Ground-state bootstrap of a loop of three Josephson junctions

Superconducting islands 1 and 2 and the ground, 0, are joined by the junctions 1–0 (area 0.75), 1–2 (area 0.75, flux phase π) and 2–0. A junction of the default area, 1, has capacitance C and Josephson energy 4, in units of e²/2C. A further capacitance 0.5C joins 1–2. H = 4nᵀc⁻¹n + V, where c is the capacitance matrix in units of C, nⱼ = −i ∂/∂φⱼ counts Cooper pairs, with no cut-off, and
  V = −3 cos φ₁ − 4 cos φ₂ + 3 cos(φ₁ − φ₂).
Bound the ground energy E₀ on both sides.

Bounds, including derived ones, are rounded outwards (lower ones down, upper ones up). Gaps and growth factors come from the printed numbers.

Here c = [2, −1.25; −1.25, 2.25], so the charging energy is (144n₁² + 160n₁n₂ + 128n₂²)/47. The ground state is invariant under (φ₁, φ₂) → (−φ₁, −φ₂). For an angle θ, write i[H, θ] = 2κm with [θ, m] = i, and V′ = i[m, V]. The stationarity of m sin tθ is the recursion 2κt⟨m cos tθ m⟩ = ⟨V′ sin tθ⟩ − ½κt³⟨cos tθ⟩. For instance, at t = 1:
  θ = φ₁: κ = 144/47, m = (9n₁ + 5n₂)/9, V′ = (27 sin φ₁ + 20 sin φ₂ − 12 sin(φ₁ − φ₂))/9
    ⟨m cos θ m⟩ = (1269 − 1296⟨cos φ₁⟩ − 564⟨cos φ₂⟩ − 1269⟨cos 2φ₁⟩ − 940⟨cos(φ₁ + φ₂)⟩ + 940⟨cos(φ₁ − φ₂)⟩ + 564⟨cos(2φ₁ − φ₂)⟩)/5184
  θ = φ₁ − φ₂: κ = 112/47, m = (4n₁ − 3n₂)/7, V′ = (12 sin φ₁ − 12 sin φ₂ − 21 sin(φ₁ − φ₂))/7
    ⟨m cos θ m⟩ = (−987 + 564⟨cos φ₁⟩ + 564⟨cos φ₂⟩ − 784⟨cos(φ₁ − φ₂)⟩ − 564⟨cos(2φ₁ − φ₂)⟩ − 564⟨cos(φ₁ − 2φ₂)⟩ + 987⟨cos(2φ₁ − 2φ₂)⟩)/3136
  θ = φ₂: κ = 128/47, m = 0.625n₁ + n₂, V′ = 1.875 sin φ₁ + 4 sin φ₂ + 1.125 sin(φ₁ − φ₂)
    ⟨m cos θ m⟩ = (1504 − 423⟨cos φ₁⟩ − 1024⟨cos φ₂⟩ − 705⟨cos(φ₁ + φ₂)⟩ + 705⟨cos(φ₁ − φ₂)⟩ − 1504⟨cos 2φ₂⟩ + 423⟨cos(φ₁ − 2φ₂)⟩)/4096

For a real periodic F, H is the local energy ε = (H exp F)/exp F plus a positive form in the operators ∂ⱼ − ∂ⱼF. Take
  F = 0.5 cos φ₁ + 0.7 cos φ₂ − 0.5 cos(φ₁ − φ₂)
  ∂₁F = −0.5 sin φ₁ + 0.5 sin(φ₁ − φ₂)
  ∂₂F = −0.7 sin φ₂ − 0.5 sin(φ₁ − φ₂)
  ε = (−1584 − 1305 cos φ₁ − 2060 cos φ₂ + 450 cos 2φ₁ + 700 cos(φ₁ + φ₂) + 1425 cos(φ₁ − φ₂) + 784 cos 2φ₂ − 400 cos(2φ₁ − φ₂) − 420 cos(φ₁ − 2φ₂) + 350 cos(2φ₁ − 2φ₂))/1175
A sum of squares proves ε ≥ −2.89, so E₀ ≥ −2.89. With more harmonics,
  F = 0.51 cos φ₁ + 0.82 cos φ₂ − 0.02 cos 2φ₁ − 0.03 cos(φ₁ + φ₂) − 0.52 cos(φ₁ − φ₂) − 0.04 cos 2φ₂
  ε = (−97028 − 48798 cos φ₁ − 67804 cos φ₂ + 9321 cos 2φ₁ + 21460 cos(φ₁ + φ₂) + 60670 cos(φ₁ − φ₂) + 27880 cos 2φ₂ − 3672 cos 3φ₁ − 7564 cos(2φ₁ + φ₂) − 17936 cos(2φ₁ − φ₂) − 10476 cos(φ₁ + 2φ₂) − 21504 cos(φ₁ − 2φ₂) − 10496 cos 3φ₂ + 144 cos 4φ₁ + 336 cos(3φ₁ + φ₂) + 1664 cos(3φ₁ − φ₂) + 563 cos(2φ₁ + 2φ₂) + 18608 cos(2φ₁ − 2φ₂) + 624 cos(φ₁ + 3φ₂) + 2496 cos(φ₁ − 3φ₂) + 512 cos 4φ₂)/58750
Now ε ≥ −2.68, so E₀ ≥ −2.68.

At level L, an operator O combines products of up to L of V's exponentials, and of up to L − 1 with one nⱼ. Every state has ⟨O†O⟩ ≥ 0, and the ground state is stationary and has ⟨O†[H, O]⟩ ≥ 0 too. The least and greatest ⟨H⟩ that they allow bound E₀, by exactly checked semidefinite duals. The gap is from the lower bound to the best trial energy, relative to the energy gained from V, −E₀ ≈ 2.43.

L | operators | lower, from ⟨O†O⟩ alone | lower | upper | gap | seconds
1 | 9 | −3.01 | −2.71 | none | 0.12 | 0.08
2 | 33 | −2.456 | −2.4276 | −1.30 | 0.0010 | 0.4
3 | 75 | −2.4276 | −2.4251854 | −1.66 | 3.5×10⁻⁶ | 4

Trial states give E₀ ≤ −2.02 (a product state) and E₀ ≤ −2.4251768 (all |nⱼ| ≤ 15). The bootstrap's upper bound can't pass about −1.93, the ground energy with n shifted by (0.5, 0), whose commutators are the same. With constraints left out at level 2:

restriction | lower | distance from the best trial energy grows by
no exponential multiplies an nⱼ | −2.471 | ×19
only multiples of one term's angle | −2.4322 | ×2.9
no product of two exponentials | −2.472 | ×19
no new operator uses φ₁ − φ₂ | −2.455 | ×12
no new operator uses φ₂ | −2.492 | ×28

The constraints bound other means too. The last two columns are uncertified.

mean of | certified at level 2, with ⟨H⟩ ≤ the trial energy | an optimum of ⟨O†O⟩ ≥ 0 at level 1 | product state
cos φ₁ | [0.125, 0.162] | 0.24 | 0.32
cos(φ₁ − φ₂) | [−0.293, −0.249] | −0.33 | 0.20
cos φ₂ | [0.506, 0.542] | 0.53 | 0.64
n₁² | [0.111, 0.128] | 0.13 | 0.054
n₁n₂ | [−0.095, −0.074] | −0.081 | 0 within 10⁻⁴
n₂² | [0.293, 0.322] | 0.25 | 0.26

O = −0.6 sin φ₁ + 0.7 sin φ₂ − sin(φ₁ − φ₂) has zero mean, ⟨O[H, O]⟩ ≤ 2.844 and ⟨O²⟩ ≥ 1.713, so E₁ − E₀ ≤ 1.661 (diagonalization gives 1.495). With a flux phase of 0 on junction 1–2 instead, level 2 and a trial state put E₀ in [−5.182, −5.169], lower by at least 2.74. With a flux phase of π/2 on junction 1–2 instead, level 2 and a trial state put E₀ in [−4.2471, −4.2382], lower by at least 1.81. The harmonic approximation min V + ½Σω, with min V ≈ −5.125 and ω ≈ 2.97, 4.37, gives −1.455, which is provably too high.